A donor in an oblate valley

The masses along x, y and z are 1, 1 and 0.5. In effective atomic units H = ½p_x² + ½p_y² + p_z² − 1/r. Enclose E, the lowest level with L_z = m = 2 and even parity under z → −z, in the 3D continuum.

Bounds are rounded outwards (lower ones down, upper ones up). Gaps and percentages come from the printed numbers.

Lowering every inverse mass to 1 leaves a Coulomb level with n = 3, so E ≥ −1/(2·1·3²) ≥ −0.05556. From above, the trial function r² e^(−λr) with nℓ = 3d has ⟨H⟩ = (4/7)λ² − (1/3)λ, and λ = 0.29 gives E ≤ −0.04860.

To prove E ≥ ε, show that H − ε has no negative eigenvalue. For a share t of the kinetic energy, write H − ε = [t(p² + λ²)/2 − 1/r] + W. The bracket is diagonal in the Sturmians, which are Coulomb functions with the common exponent λ and ⟨1/r⟩ = 1. Its entries are tλn − 1, with n = radial nodes + ℓ + 1, so only the first few are negative. W is a sum of squares ‖Xψ‖². Projecting each Xψ on a few Sturmians can only lower it, and leaves a finite matrix (Bazley–Fox).

Take t = 1, λ = 0.32 and ε = −0.05121, so that W = 0.5p_z² + 0.00001. Drop the last term, which is positive. Let c₁ to c₁₂ be ψ's coefficients on (nℓ) = 3d, 4d, 5d, 5g, 6d, 6g, 7d, 7g, 7i, 8d, 8g, 8i. The bracket is nonnegative on all others, and on these it gives
  −0.04c₁² + 0.28c₂² + 0.6c₃² + 0.6c₄² + 0.92c₅² + 0.92c₆² + 1.24c₇² + 1.24c₈² + 1.24c₉² + 1.56c₁₀² + 1.56c₁₁² + 1.56c₁₂².
Projected on n ≤ 7, the term in p_z² adds
  0.06836(c₁ + (23√6/141)c₂ − 0.02321c₃ − 1.474c₄ − (4√14/329)c₅ − 0.5595c₆ − (√14/47)c₇ − 0.2783c₈ − (5√7/329)c₁₀ − 0.1193c₁₁)²
  + 0.07830(c₂ + (3√14/23)c₃ + (√42/69)c₄ − (4√21/161)c₅ − 1.400c₆ − (√21/23)c₇ − (√2310/69)c₈ − (5√42/322)c₁₀ − 0.2985c₁₁)²
  + 0.08348(c₃ + (√3/9)c₄ + (5√6/28)c₅ + (√30/42)c₆ − (√6/6)c₇ − (√165/9)c₈ − (5√3/42)c₁₀ − (√165/21)c₁₁)²
  + 0.1675(c₄ + (3√10/35)c₆ − (√55/55)c₈ − 1.223c₉ − (3√55/385)c₁₁ − 0.3269c₁₂)²
  + 0.07347(c₅ + (2√5/15)c₆ − (√2/3)c₁₀ − (2√110/15)c₁₁)²
  + 0.1600(c₆ − (√22/22)c₁₁ − (4√11/11)c₁₂)².
The sum has the diagonal 0.0284, 0.369, 0.702, 0.920, 1.01, 1.28, 1.26, 1.46, 1.49, 1.58, 1.75, 1.81. Eliminating c₁₂ down to c₁ gives the pivots 1.81, 1.75, 1.58, 1.49, 1.45, 1.25, 1.25, 0.999, 0.885, 0.683, 0.352, 0.015. With no negative pivots, E ≥ −0.05121.

Now every square is projected on n ≤ N + 1 and ℓ ≤ max ℓ + 1. The upper bound is Rayleigh–Ritz's on n ≤ N, with its own λ, and both are checked in interval arithmetic.
N | max ℓ | functions | λ | t | lower | upper | gap/binding | seconds, given λ
3 | 2 | 1 | 0.35 | 0.82 | −0.05061 | −0.0485 | 0.042 | 0.04
4 | 3 | 2 | 0.3 | 0.99997 | −0.05010 | −0.0486 | 0.030 | 0.05
5 | 4 | 4 | 0.4 | 0.62 | −0.049763 | −0.049659 | 0.0021 | 0.04
7 | 6 | 9 | 0.4 | 0.62 | −0.0497151 | −0.0497042 | 2.2e-4 | 0.05
9 | 8 | 16 | 0.5 | 0.39 | −0.04970752 | −0.04970665 | 1.8e-5 | 0.05
12 | 11 | 30 | 0.5 | 0.39 | −0.04970701 | −0.049706869 | 2.8e-6 | 0.08
16 | 12 | 54 | 0.6 | 0.27 | −0.0497069032 | −0.0497068964 | 1.4e-7 | 0.06
The binding energy obeys 0.0497068964 ≤ −E ≤ 0.0497069032, and relative gaps use its lower end. The earlier lower bounds fall short of the best upper one by 12% (heaviest mass) and 3.0% (the worked projection).

At N = 9 and ε = −0.04970752, W = 0.305(p_x² + p_y²) + 0.805p_z² + 0.00095752. Without the term in p_x² + p_y², the bound is −0.106; without p_z², the bound is −0.063.

Keeping only the lowest angular momenta, at N = 9 and the same λ, with t searched afresh:
max ℓ | its weight in ψ at N = 16 (uncertified) | lower | upper
2 | 0.9820 | −0.0509 | −0.0486
4 | 0.0176 | −0.049733 | −0.049671
6 | 3.6e-4 | −0.0497081 | −0.0497057

The best Ritz function's moments (uncertified), with the first trial's in brackets, are ⟨1/r⟩ ≈ 0.0994 (0.0967), ⟨x² + y²⟩ ≈ 126 (143), ⟨z²⟩ ≈ 32.7 (23.8), ⟨p_x² + p_y²⟩ ≈ 0.0816 (0.0721) and ⟨p_z²⟩ ≈ 0.00890 (0.0120).

Varying the mass along z:
mass along z | binding at least | at most
0.15 | 0.038377 | 0.038381
0.35 | 0.046462 | 0.046468
0.5 | 0.049706 | 0.049707
0.7 | 0.052629 | 0.052630

The sector's lowest level of H + gp_z² is concave in g, and its slope is the mean ⟨p_z²⟩. So the chords between lower bounds at ±g and E ≤ −0.0497068964 enclose that mean.
g | lower at g | lower at −g | mean ≥ | ≤
0.3 | −0.0473343174 | −0.0527999750 | 0.0079 | 0.0104
0.03 | −0.0494434195 | −0.0499773333 | 0.00878 | 0.00902
0.003 | −0.0496802483 | −0.0497336276 | 0.008882 | 0.008911